Moment hierarchy for the spin-1/2 XY model in a field on a four-coordinated hexagonal net, J = (−1, 0.3), h = 1

Spins 1/2 with Pauli matrices X, Y, Z sit on an infinite four-coordinated hexagonal net. Its 3D cell has six sites (A1 to A6), and A3(−1,0,−1) is A3 shifted by (−1,0,−1) cells. Each cell's twelve bonds form two symmetry classes:
class 1, J₁ = −1: A1–A2, A1–A5, A2–A3(−1,0,−1), A3–A4, A4–A6, A5–A6(−1,0,0) (making chains)
class 2, J₂ = 0.3: A1–A3, A1–A6(0,1,−1), A2–A4(0,1,0), A2–A5(0,1,−1), A3–A6(0,1,1), A4–A5(0,0,1) (making chains)
H = Σ J (XᵢXⱼ + YᵢYⱼ) − h Σ Zᵢ counts each bond once, with h = 1. Bound the ground-state energy per site, e.

Bounds and proved ranges are rounded outwards (lower ends down, upper ends up), and a tiny safety margin can shift even round values. Gaps and percentages come from the printed numbers.

Let t₁, t₂ be the means of ⟨XX + YY⟩ over each class and m that of ⟨Z⟩ over the sites. Then e = −t₁ + 0.3 t₂ − m. Averaged over spin rotations about z, a bond has ⟨XX⟩ = ⟨YY⟩ = t/2. Squares give a first bound. Products are symmetrized, so that anticommuting strings cancel, and a string outside H is bounded by ±1.
Call A1 site 0 and A2, A5, A3, A6(0,1,−1) sites 1 to 4, with T₁ = X₀X₁+X₀X₂+Y₀Y₁+Y₀Y₂, T₂ = X₀X₃+X₀X₄+Y₀Y₃+Y₀Y₄ and T₃ = Z₀. For V = −2.34 + 0.5 T₁ − 0.15 T₂ + T₃,
  0 ≤ V² = 5.4756 − 2.34 T₁ + 0.702 T₂ − 4.68 T₃ + 0.25 T₁² − 0.15 T₁T₂ + T₁T₃ + 0.0225 T₂² − 0.3 T₂T₃ + T₃².
On average T₁ = 2t₁, T₂ = 2t₂, T₃ = m, T₁² ≤ 12, T₁T₂ ≥ −8, T₁T₃ = 0, T₂² ≤ 12, T₂T₃ = 0 and T₃² = 1, so −4.68 t₁ + 1.404 t₂ − 4.68 m ≥ −10.9456.
Multiplying by 0.2137 gives e ≥ −2.33908 + R, with the remainder R = 0.00012 t₁ − 0.00004 t₂ + 0.00012 m (rounded away from zero). Since t₁ ≥ −2, t₂ ≤ 2 and m ≥ −1, R ≥ −0.00044. So e ≥ −2.3396.

Any state bounds e from above. These repeat a unit along the given cell vectors, perhaps with commuting or disjoint gates on top, so that interval arithmetic can evaluate them on the infinite lattice.
optimized unit | repeated by | e ≤
18 unentangled spins | (2,1,0) (1,2,0) (0,0,1) | −1.3673
18 spins with 36 commuting gates exp(−iθSᶻSᶻ), one a bond, in local axes | (2,1,0) (1,2,0) (0,0,1) | −1.4809
one 12-site and one 6-site cluster | (2,1,0) (1,2,0) (0,0,1) | −1.4807
one 12-site and one 6-site cluster joined by two 4-site and one 3-site gate | (2,1,0) (1,2,0) (0,0,1) | −1.5054

The matrix ⟨P†Q⟩ over any list of operators is positive semidefinite in every state. A ground state averaged over symmetries keeps its energy, so entries can be equated under translations and 12 point operations, and many vanish or coincide by spin symmetries and time reversal. Optimizing over the remaining entries, or moments, is a semidefinite program, whose dual certificate is verified in interval arithmetic. The list is centred on A1, with 1 included, and reach is the sum of an operator's sites' distances from the centre, in bonds. For example, with A1, A2, A3, A5 as sites 0 to 3, the matrix's real part includes
P \ Q | X₀ | X₁ | X₂ | iZ₀Y₂ | iZ₀Y₃
X₀ | 1 | (1/2)t₁ | (1/2)t₂ | (1/2)t₂ | (1/2)t₁
X₁ | (1/2)t₁ | 1 | ⟨X₁X₂⟩ | 0 | 0
X₂ | (1/2)t₂ | ⟨X₁X₂⟩ | 1 | −⟨Z₀Z₂⟩ | 0
iZ₀Y₂ | (1/2)t₂ | 0 | −⟨Z₀Z₂⟩ | 1 | ⟨Y₂Y₃⟩
iZ₀Y₃ | (1/2)t₁ | 0 | 0 | ⟨Y₂Y₃⟩ | 1

rung | operators added (how many) | moments | e ≥ | relative gap to −1.5054 | uncertified t₁, t₂, m | seconds
1 | X, Y, Z to reach 1 (15); H's own bond strings to reach 1 (8) | 19 | −1.9459 | 29% | 1.31, −1.13, 0.30 | <0.1
2 | X, Y, Z to reach 2 (51); H's own bond strings to reach 3 (32) | 248 | −1.8497 | 23% | 1.28, −0.80, 0.33 | <0.1
3 | other Pauli strings on bonds to reach 1 (28) | 328 | −1.6729 | 11% | 1.21, −0.60, 0.29 | <0.1
4 | products of spins two steps apart to reach 2 (162) | 1045 | −1.6283 | 8.2% | 1.18, −0.60, 0.26 | 0.9
5 | three-spin products to reach 2 (162) | 1190 | −1.6227 | 7.8% | 1.18, −0.58, 0.27 | 2
6 | other Pauli strings on bonds to reach 3 (112) | 2608 | −1.6152 | 7.3% | 1.17, −0.55, 0.28 | 6
Three-spin products live on connected triples.

Starting from rung 5's −1.6227, each group of operators is either dropped or extended by one shell, and the extensions' gains were used to choose rung 6:
operators | e ≥ if dropped | next reach (how many) | moments | e ≥ if extended
X, Y, Z | −1.6252 | not run | – | –
H's own bond strings | −1.6247 | 5 (104) | 3094 | −1.6179
other Pauli strings on bonds | −1.6242 | 3 (112) | 2608 | −1.6152
products of spins two steps apart | −1.6414 | not run | – | –
three-spin products | −1.6283 | not run | – | –
Dropping products of spins two steps apart costs most, 0.0187 or 16% of that rung's gap. Of the extensions that were run, that of other Pauli strings on bonds gains most, 0.0075 or 6.4% of that rung's gap. Adding other Pauli strings on bonds gained 0.1768 at first, but only 0.0015 of that is lost by dropping them now.

Rung 6 raises the −2.3396 worked out above to −1.6152, with a separate certificate that isn't printed. So −1.6152 ≤ e ≤ −1.5054, which is 0.1381 to 0.2479 below the unentangled state's −1.3673. Diagonalizing 12 sites with periods (1,2,0) (1,0,0) (0,0,1) gives an uncertified −1.5123. Minimizing and maximizing a mean under rung 5 and e ≤ −1.5054 bounds it too.
symmetry-averaged mean | rung 6, uncertified | best trial state | proved range
t₁ | 1.173 | 1.082 | 0.792 to 1.352
t₂ | −0.551 | −0.332 | −1.006 to −0.026
m | 0.277 | 0.324 | 0.003 to 0.566
XX on A1–A4 (2 steps) | −0.234 | not run | −0.398 to 0.057
XX on A1–A3(0,0,−2) (2 steps) | 0.216 | not run | −0.476 to 0.581
XX on A1–A3(0,0,−1) (3 steps) | −0.177 | not run | −0.453 to 0.321
XX on A1–A2(1,0,0) (3 steps) | −0.140 | not run | not run
XX on A1–A1(0,0,1) (4 steps) | 0.259 | not run | not run

At other values of h, rung 5 and a state with commuting gates, its repeating unit and angles chosen afresh for each row, give these bounds, beside the rung's uncertified means:
h | e ≥ | e ≤ | relative gap | t₁ | t₂ | m | XX on A1–A4
0.25 | −1.5075 | −1.3331 | 13% | 1.31 | −0.61 | 0.05 | −0.26
0.5 | −1.5280 | −1.3617 | 12% | 1.29 | −0.61 | 0.12 | −0.26
0.75 | −1.5659 | −1.4105 | 11% | 1.25 | −0.60 | 0.19 | −0.25
1.25 | −1.7005 | −1.5752 | 8.0% | 1.09 | −0.54 | 0.36 | −0.23
1.5 | −1.8019 | −1.6960 | 6.2% | 0.97 | −0.49 | 0.46 | −0.21
2 | −2.0842 | −1.9999 | 4.2% | 0.64 | −0.33 | 0.67 | −0.14